A one-dimensional cluster A₂B₂C with contact forces

The real line holds two bosons A of mass 9, two bosons B of mass 1 and one particle C of mass 1. H = Σpᵢ²/2mᵢ + Σgᵢⱼδ(xᵢ − xⱼ) over ten pairs (ħ = 1), where g(AA) = 1, g(AB) = −2, g(AC) = −3, g(BB) = −3 and g(BC) = 1. Is A₂B₂C stable, and where is the bottom E of its spectrum?

Decimal bounds, including those on the margin of stability, are rounded outwards (lower ones down, upper ones up). Percentages come from the printed bounds.

A pair of reduced mass μ has the cusp exp(−κ|x|), with κ = −μg: κ(AA) = −1 × 9/2 = −9/2, κ(AB) = 2 × 9/10 = 9/5, κ(AC) = 3 × 9/10 = 27/10, κ(BB) = 3 × 1/2 = 3/2 and κ(BC) = −1 × 1/2 = −1/2. So AB is bound at −½ × 9/5 × 2 = −9/5, AC is bound at −½ × 27/10 × 3 = −81/20 and B₂ is bound at −½ × 3/2 × 3 = −9/4.

Hall–Post: the internal kinetic energy is the sum of the pairs' relative ones with weights (mᵢ + mⱼ)/21, and each weight divides that pair's energy. Dropping the AA and BC repulsion leaves E ≥ −4 × (9/5)/(10/21) − 2 × (81/20)/(10/21) − (9/4)/(2/21) = −11151/200 = −55.7550.

Barta: E is at least the least Hψ/ψ of any positive ψ. The product ψ of the ten cusps cancels every δ, and decays in each gap at the rate a = Σκ of the pairs spanning it. With vᵢ = −∂ᵢ ln ψ/mᵢ, the 16 orderings up to reflection have
ordering | a | v | Hψ/ψ = −Σ½mv² | probability
AABBC | 9/5, 63/5, 10, 22/5 | −1/5, −6/5, 13/5, 28/5, 22/5 | −177/5 | 0.0028
AABCB | 9/5, 63/5, 10, 23/5 | −1/5, −6/5, 13/5, 27/5, 23/5 | −176/5 | 0.0027
AACBB | 9/5, 63/5, 31/5, 23/5 | −1/5, −6/5, 32/5, 8/5, 23/5 | −39 | 0.0043
ABABC | 9/5, 14/5, 10, 22/5 | −1/5, −1, −4/5, 28/5, 22/5 | −723/25 | 0.0126
ABACB | 9/5, 14/5, 10, 23/5 | −1/5, −1, −4/5, 27/5, 23/5 | −718/25 | 0.0120
ABBAC | 9/5, 14/5, 4/5, 22/5 | −1/5, −1, 2, −2/5, 22/5 | −327/25 | 0.1573
ABBCA | 9/5, 14/5, 4/5, 9/5 | −1/5, −1, 2, −1, 1/5 | −84/25 | 0.3845
ABCAB | 9/5, 14/5, 14/5, 23/5 | −1/5, −1, 0, −1/5, 23/5 | −286/25 | 0.0430
ABCBA | 9/5, 14/5, 14/5, 9/5 | −1/5, −1, 0, 1, 1/5 | −34/25 | 0.0549
ACABB | 9/5, 4/5, 31/5, 23/5 | −1/5, 1, −3/5, 8/5, 23/5 | −354/25 | 0.0680
ACBAB | 9/5, 4/5, 14/5, 23/5 | −1/5, 1, −2, −1/5, 23/5 | −336/25 | 0.1505
BAABC | 23/5, 14/5, 10, 22/5 | −23/5, 1/5, −4/5, 28/5, 22/5 | −39 | 0.0049
BAACB | 23/5, 14/5, 10, 23/5 | −23/5, 1/5, −4/5, 27/5, 23/5 | −194/5 | 0.0047
BABAC | 23/5, 14/5, 4/5, 22/5 | −23/5, 1/5, 2, −2/5, 22/5 | −579/25 | 0.0616
BACAB | 23/5, 14/5, 14/5, 23/5 | −23/5, 1/5, 0, −1/5, 23/5 | −538/25 | 0.0084
BBAAC | 23/5, 31/5, 4/5, 22/5 | −23/5, −8/5, 3/5, −2/5, 22/5 | −597/25 | 0.0278
The least value, in AACBB and BAABC, proves E ≥ −39. The probabilities go as 1/Πa, halved for ABCBA and BACAB with no separate mirror image, and averaging with their unrounded values gives E ≤ −10.6171.

The v need not be a gradient. Squaring ∂ᵢ + mᵢvᵢ proves E ≥ −max Σ½mv² whenever the separation speeds of two neighbours, before and after their exchange, add up to at least −2g: −2 for AA, 4 for AB, 6 for AC, 6 for BB and −2 for BC. The optimum rounds to this, with v reversed and negated in mirror images.
ordering | v | Σ½mv²
AABBC | −0.05, −1.05, 1.81, 4.81, 3.18 | 23.2348
AABCB | −0.06, −1.06, 2.31, 4.11, 3.74 | 23.1803
AACBB | −0.02, −1.02, 4.64, 0.84, 3.84 | 23.174
ABABC | −0.96, −1.02, 0.12, 4.91, 3.57 | 23.1587
ABACB | −0.99, −0.54, 0.09, 4.63, 3.97 | 23.1916
ABBAC | −1.37, −1.35, 1.65, 0.86, 4.27 | 23.1632
ABBCA | −1.49, −1.04, 1.96, −1.09, 1.5 | 23.1711
ABCAB | −1.35, −0.8, −0.47, 0.99, 4.47 | 23.0326
ABCBA | −1.57, −1.05, 0, 1.05, 1.57 | 23.2866
ACABB | −1.25, 0.1, 0.44, 2.11, 5.11 | 23.18955
ACBAB | −1.34, 0.91, −1.42, 0.91, 4.46 | 23.1747
BAABC | −3.76, 0.3, −0.7, 3.99, 3.33 | 23.1833
BAACB | −3.29, 0.26, −0.74, 4.49, 3.15 | 23.22175
BABAC | −4.59, −0.61, 1.2, 0.51, 4.26 | 23.17275
BACAB | −4.22, −0.77, 0, 0.77, 4.22 | 23.1445
BBAAC | −4.58, −1.58, 0.61, −0.39, 4.26 | 23.1691
In BBAAC, for instance, BB has 2 × 3 = 6, BA has 2.19 + 1.81 = 4 with BABAC, AA has 2 × (−1) = −2 and AC has 4.65 + 1.35 = 6 with BBACA. Hence E ≥ −23.2866.

For an upper bound, let the rate in a gap depend freely on the two groups that it separates: a = 7 for A–AB₂C, 4.3 for B–A₂BC, 4.1 for C–A₂B₂, 11.6 for A₂–B₂C, 7.7 for AB–ABC, 6.1 for AC–AB₂, 6.3 for B₂–A₂C and 9 for BC–A₂B.
ordering | probability, rounded to sum to 1 | v | Σ½mv² | contacts Σga
AABBC | 0.0324 | −7/9, −23/45, 2.6, 4.9, 4.1 | 27.69 | 7 − 23.2 − 27 + 4.1 = −39.1
AABCB | 0.0309 | −7/9, −23/45, 2.6, 4.7, 4.3 | 27.57 | 7 − 23.2 + 9 + 4.3 = −2.9
AACBB | 0.0441 | −7/9, −23/45, 5.3, 2, 4.3 | 29.19 | 7 − 34.8 + 6.3 − 12.9 = −34.4
ABABC | 0.0488 | −7/9, −0.7, −13/90, 4.9, 4.1 | 23.47 | −14 − 15.4 − 18 + 4.1 = −43.3
ABACB | 0.0465 | −7/9, −0.7, −13/90, 4.7, 4.3 | 23.35 | −14 − 15.4 − 27 + 4.3 = −52.1
ABBAC | 0.0720 | −7/9, −0.7, 1.6, 2/9, 4.1 | 12.87 | −14 − 23.1 − 12.2 − 12.3 = −61.6
ABBCA | 0.0421 | −7/9, −0.7, 1.6, −0.9, 7/9 | 7.374 | −14 − 23.1 + 6.1 − 21 = −52
ABCAB | 0.0544 | −7/9, −0.7, 0, 17/45, 4.3 | 12.85 | −14 + 7.7 − 23.1 − 8.6 = −38
ABCBA | 0.0167 | −7/9, −0.7, 0, 0.7, 7/9 | 5.934 | −14 + 7.7 + 7.7 − 14 = −12.6
ACABB | 0.0839 | −7/9, 0.9, −1/45, 2, 4.3 | 14.37 | −21 − 18.3 − 12.6 − 12.9 = −64.8
ACBAB | 0.0686 | −7/9, 0.9, −1.6, 17/45, 4.3 | 14.29 | −21 + 6.1 − 15.4 − 8.6 = −38.9
BAABC | 0.0794 | −4.3, −17/45, −13/90, 4.9, 4.1 | 30.39 | −8.6 + 7.7 − 18 + 4.1 = −14.8
BAACB | 0.0757 | −4.3, −17/45, −13/90, 4.7, 4.3 | 30.27 | −8.6 + 7.7 − 27 + 4.3 = −23.6
BABAC | 0.1171 | −4.3, −17/45, 1.6, 2/9, 4.1 | 19.79 | −8.6 − 15.4 − 12.2 − 12.3 = −48.5
BACAB | 0.0442 | −4.3, −17/45, 0, 17/45, 4.3 | 19.77 | −8.6 − 23.1 − 23.1 − 8.6 = −63.4
BBAAC | 0.1432 | −4.3, −2, 1/45, 2/9, 4.1 | 19.87 | −12.9 − 12.6 + 6.1 − 12.3 = −31.7
The unrounded entries give E ≤ −20.1687, and sums of 3, 8 and 24 such functions, with identical particles told apart and then symmetrized, give −20.7689, −20.9370 and −21.0381 (4.2 s).

Against E ≤ −21.0381, relative gaps are 165% for Hall–Post, 85% for Barta and 10% for the unrounded v, whose bound is −23.1792 (50 ms). Dropping the AA repulsion lowers that to −25.068. Dropping the BC repulsion lowers that to −26.874. Uncertified, the optimum's multipliers (and the trial state) give probability 0.162 (0.138) to BBAAC, 0.099 (0.116) to BABAC and 0.120 (0.088) to BAABC, the trial state's three likeliest orderings, while ⟨δ⟩ is 0.42 (2.31) for AA, 2.85 (2.76) for AB, 3.33 (3.06) for AC, 2.42 (2.39) for BB and 1.63 (1.63) for BC.

The same bound on the fragments gives thresholds of at least −15.6701 for C + A₂B₂, at least −14.1994 for B + A₂BC, at least −13.0701 for B₂ + A₂C, at least −12.1007 for AC + AB₂, at least −9.8908 for A + AB₂C, at least −6.7794 for AB + ABC, at least −4.8090 for BC + A₂B and at least −2.2501 for A₂ + B₂C. So A₂B₂C is stable, by at least 5.3680, or about 26% of |E|.